Quantum Max Cut on a graph with 7 vertices and 12 edges

On 7 qubits, hᵢⱼ = (1 − SWAPᵢⱼ)/2 projects on a singlet. Bound the top eigenvalue λ of Σ hᵢⱼ over the 12 edges 1–2, 1–3, 2–3, 2–4, 3–4, 3–5, 3–6, 4–5, 4–6, 5–6, 5–7, 6–7.

Bounds are rounded outwards (lower ones down, upper ones up). Percentages come from the printed bounds, and the share of λ that the matching achieves is rounded down.

Any state's score bounds λ from below. A maximum cut, {1,3,4,7} | {2,5,6}, misses 1–3, 3–4, 5–6, and scores 9/2 as a product state. Singlets on the matching 2–4, 3–6, 5–7 leave 1/4 on the other edges, and score 3 + 9/4 = 5.25.

From above, a star of d edges has Σh ≤ (d+1)/2, so the positive parts of 2⟨h⟩ − 1 form a fractional matching. Its dual, yᵢ + yⱼ ≥ 1 with y = 1/2 on every vertex, gives λ ≤ (12 + 3.5)/2 = 7.75.

Squares of Hermitian operators are nonnegative, and expand by h² = h and {hᵢⱼ, hᵢₖ} = (hᵢⱼ + hᵢₖ − hⱼₖ)/2. Images are under (5 6).
  (3 − 2(h₁₂ + h₂₄) − h₂₃)² = 9 − 5(h₁₂ + h₂₄) − 3h₂₃ − (h₁₃ + h₃₄) − 2h₁₄, weight 22
  (4 − 2(h₁₃ + h₃₅ + h₃₆) − h₃₄)² = 16 − 7(h₁₃ + h₃₅ + h₃₆) − 4h₃₄ − (h₁₄ + h₄₅ + h₄₆) − 2(h₁₅ + h₁₆ + h₅₆), weight 14
  (5 − 3h₂₄ − 2(h₃₄ + h₄₅ + h₄₆))² = 25 − 12h₂₄ − 9(h₃₄ + h₄₅ + h₄₆) − 3(h₂₃ + h₂₅ + h₂₆) − 2(h₃₅ + h₃₆ + h₅₆), weight 17
  (7 − 4(h₃₅ + h₅₇) − 3h₄₅ − 5h₅₆)² = 49 − 16(h₃₅ + h₅₇) − 13.5h₄₅ − 17.5h₅₆ − 6(h₃₄ + h₄₇) − 10(h₃₆ + h₆₇) − 8h₃₇ − 7.5h₄₆, weight 7, 2 images
  (3 − 2(h₁₂ + h₁₃ + h₂₃))² = 9 − 6(h₁₂ + h₁₃ + h₂₃), weight 33
  (3 − 2(h₅₆ + h₅₇ + h₆₇))² = 9 − 6(h₅₆ + h₅₇ + h₆₇), weight 22
The weighted sum is ≥ 0, with constant 22×9 + 14×16 + 17×25 + 2×7×49 + 33×9 + 22×9 = 2028. Dropping non-edges, each coefficient of −h should reach 314:
  1–2: 22×5 + 33×6 = 308, short by 6
  1–3: 22×1 + 14×7 + 33×6 = 318
  2–3: 22×3 + 17×3 + 33×6 = 315
  2–4: 22×5 + 17×12 = 314
  3–4: 22×1 + 14×4 + 17×9 + 2×7×6 = 315
  3–5, 3–6: 14×7 + 17×2 + 7×16 + 7×10 = 314
  4–5, 4–6: 14×1 + 17×9 + 7×13.5 + 7×7.5 = 314
  5–6: 14×2 + 17×2 + 2×7×17.5 + 22×6 = 439
  5–7, 6–7: 7×16 + 7×10 + 22×6 = 314
Since h ≤ 1, λ ≤ (2028 + 6)/314 < 6.4778.

Diagonalization certifies 6.03790 ≤ λ ≤ 6.03791. Measured from the lower end, the stars are 28% off and these squares 7.3%. At level k of a hierarchy, a semidefinite program finds the best sum of squares of degree-k polynomials in Paulis or swaps:
  Pauli level 1 (16 moments): λ ≤ 7.8569, 30% off
  swap level 1 (81 moments): λ ≤ 6.1591, 2.0% off
  Pauli level 2 (81 moments): λ ≤ 6.0993, 1.0% off
  swap level 2 (141 moments, 0.6 s): λ ≤ 6.03791, <0.001% off

Uncertified ⟨h⟩ at swap level 1 (in brackets, the top eigenstate), for one edge of each symmetry class: 0.55 (0.41) on 1–2, 0.51 (0.40) on 1–3, 0.38 (0.55) on 2–3, 0.76 (0.78) on 2–4, 0.17 (0.09) on 3–4, 0.62 (0.65) on 3–5, 0.54 (0.53) on 4–5, 0.01 (0.00) on 5–6, 0.73 (0.72) on 5–7. The relaxation puts 7.683 on the 21 pairs within {1…7}, where a total spin ≥ 1/2 allows (7 − 1)(7 + 3)/8 = 7.5. That constraint alone gives 6.0884, closing 58% of the gap.

Total spin 7/2 scores 0. For each lower total spin S, the top eigenvalue, and its bound from swap level 1 with ⟨hS²⟩ = S(S+1)⟨h⟩ imposed:
  S = 5/2, irrep [6,1], dimension 7 − 1 = 6: x/2 ≈ 3.089, where x³ − 11x² + 34x − 26 = 0; bound 3.089
  S = 3/2, irrep [5,2], dimension 21 − 7 = 14: 4.977; bound 5.021
  S = 1/2, irrep [4,3], dimension 35 − 21 = 14: 6.038; bound 6.070
Only S = 1/2 has a bound reaching λ.

By the printed squares alone, the matching achieves 5.25/6.4778 ≥ 81.0% of λ.